The lowest band of a two-dimensional electron in a reversing magnetic field

H = −∂²/∂x² + (−i∂/∂y − A(x))² acts in the continuum plane. The field B = A′ is 2 for x < 0, −1 for 0 < x < 0.5 and 1 for x > 0.5, and A(0) = 0. Enclose E, the bottom of the spectrum.

Bounds are rounded outwards (lower ones down, upper ones up), and the least values of G and the parabolas' minima are rounded down. Gaps come from the printed numbers.

Here A = 2x, −x and x − 1 in turn. For ψ = e^(iky)f(x), the potential for f is (A − k)², with lowest level E(k). The commutator of the two velocities gives H ≥ B ≥ −1. Keeping some kinetic energy, H ≥ −0.4375∂²/∂x² + 0.75B, a potential with steps 1.5, −0.75 and 0.75 whose spectrum starts above 0.663.

From above, take f = 3 + 2x − x² on −1 < x < 3, and 0 elsewhere.
x | ∫f² | ∫f′² | ∫Af² | ∫A²f²
−1 to 0 | 53/15 | 28/3 | −29/15 | 172/105
0 to 0.5 | 2813/480 | 7/6 | −3017/1920 | 7267/13440
0.5 to 3 | 2375/96 | 65/6 | 1125/128 | 27875/2688
The best k is ⟨A⟩ ≈ 0.1548, with energy 0.6250 + 0.3676 − 0.0240, so E ≤ 0.969.

At k = 0, for any continuous F, expanding ∫(f′ + Ff)² ≥ 0 bounds E(k) by the least of G = F′ − F² + A².
x | F | G | least
below −0.5 | −0.56 + 1.6x | 1.2864 + 1.792x + 1.44x² | 0.728
−0.5 to −0.25 | −0.58 + 1.56x | 1.2236 + 1.8096x + 1.5664x² | 0.710
−0.25 to 0 | −0.62 + 1.4x | 1.0156 + 1.736x + 2.04x² | 0.709
0 to 0.25 | −0.62 + 1.08x | 0.6956 + 1.3392x − 0.1664x² | 0.695
0.25 to 0.5 | −0.54 + 0.76x | 0.4684 + 0.8208x + 0.4224x² | 0.700
0.5 to 0.75 | −0.48 + 0.64x | 1.4096 − 1.3856x + 0.5904x² | 0.702
0.75 to 1 | −0.57 + 0.76x | 1.4351 − 1.1336x + 0.4224x² | 0.723
1 to 1.25 | −0.61 + 0.8x | 1.4279 − 1.024x + 0.36x² | 0.710
1.25 to 1.5 | −0.61 + 0.8x | 1.4279 − 1.024x + 0.36x² | 0.699
1.5 to 1.75 | −0.61 + 0.8x | 1.4279 − 1.024x + 0.36x² | 0.701
1.75 to 2 | −0.54 + 0.76x | 1.4684 − 1.1792x + 0.4224x² | 0.698
above 2 | −1.02 + x | 0.9596 + 0.04x | 1.039
So E(0) ≥ 0.695, against an uncertified estimate of 0.796.

Outside −4.5 ≤ k ≤ 4, |A − k| ≥ 4 for 0 ≤ x ≤ 0.5. Any zero of A − k then has 2.5 magnetic lengths of uniform field on each side. Cut out with Neumann ends, that oscillator starts above 0.98|B|, and the potential is higher everywhere else, so E(k) ≥ 0.98. In between, E(k) − k² is a minimum of functions linear in k, so it's concave and lies above its chords. Fine step potentials bound E(k) at each node:
k | E(k) ≥ | parabola below E back to the last node (rounded) | its minimum
−4.5 | 1.999 | – | –
−3.2 | 1.997 | k² + 7.6985k + 16.3921 | 1.575 at −3.85
−2 | 1.884 | k² + 5.1058k + 8.0957 | 1.578 at −2.55
−0.7 | 1.002 | k² + 2.0215k + 1.9271 | 0.905 at −1.01
−0.2 | 0.807 | k² + 0.5100k + 0.8690 | 0.803 at −0.26
0 | 0.795 | k² + 0.1400k + 0.7950 | 0.790 at −0.07
0.1 | 0.801 | k² − 0.0400k + 0.7950 | 0.794 at 0.02
0.4 | 0.852 | k² − 0.3300k + 0.8240 | 0.796 at 0.17
0.9 | 0.952 | k² − 1.1000k + 1.1320 | 0.829 at 0.55
1.4 | 0.992 | k² − 2.2200k + 2.1400 | 0.907 at 1.11
2 | 0.999 | k² − 3.3883k + 3.7757 | 0.905 at 1.69
2.5 | 0.999 | k² − 4.5000k + 5.9990 | 0.936 at 2.25
3 | 0.999 | k² − 5.5000k + 8.4990 | 0.936 at 2.75
3.5 | 0.999 | k² − 6.5000k + 11.4990 | 0.936 at 3.25
4 | 0.999 | k² − 7.5000k + 14.9990 | 0.936 at 3.75
The weakest stretch, −0.2 to 0, gives E ≥ 0.790.

Finite elements at k = −0.032 give E ≤ 0.795250. Adding nodes where the bound is weakest, with each E(k) bounded to five places:
nodes | weakest k | lower | gap/max abs(B) | seconds
2 | −0.19 | −17 | 8.9 | 1
4 | 1.97 | −3.2 | 2.0 | 2
7 | −0.73 | 0.26 | 0.27 | 2
11 | 2.50 | 0.749 | 0.023 | 3
16 | −0.03 | 0.79444 | 4.1e-4 | 5
19 | −0.03 | 0.795167 | 4.2e-5 | 5
With 19 nodes, the parabolas stay above the unrounded upper bound outside [−0.07, 0.1], so any minimizing k lies there.

At k = −0.032, ⟨x⟩ ≈ 0.76, ⟨(A − k)²⟩ ≈ 0.322 and E″ ≈ 0.80, and the regions hold 0.1549, 0.2155 and 0.6296 of the state (uncertified). The band dips at least 0.204 below the bulk Landau level 1.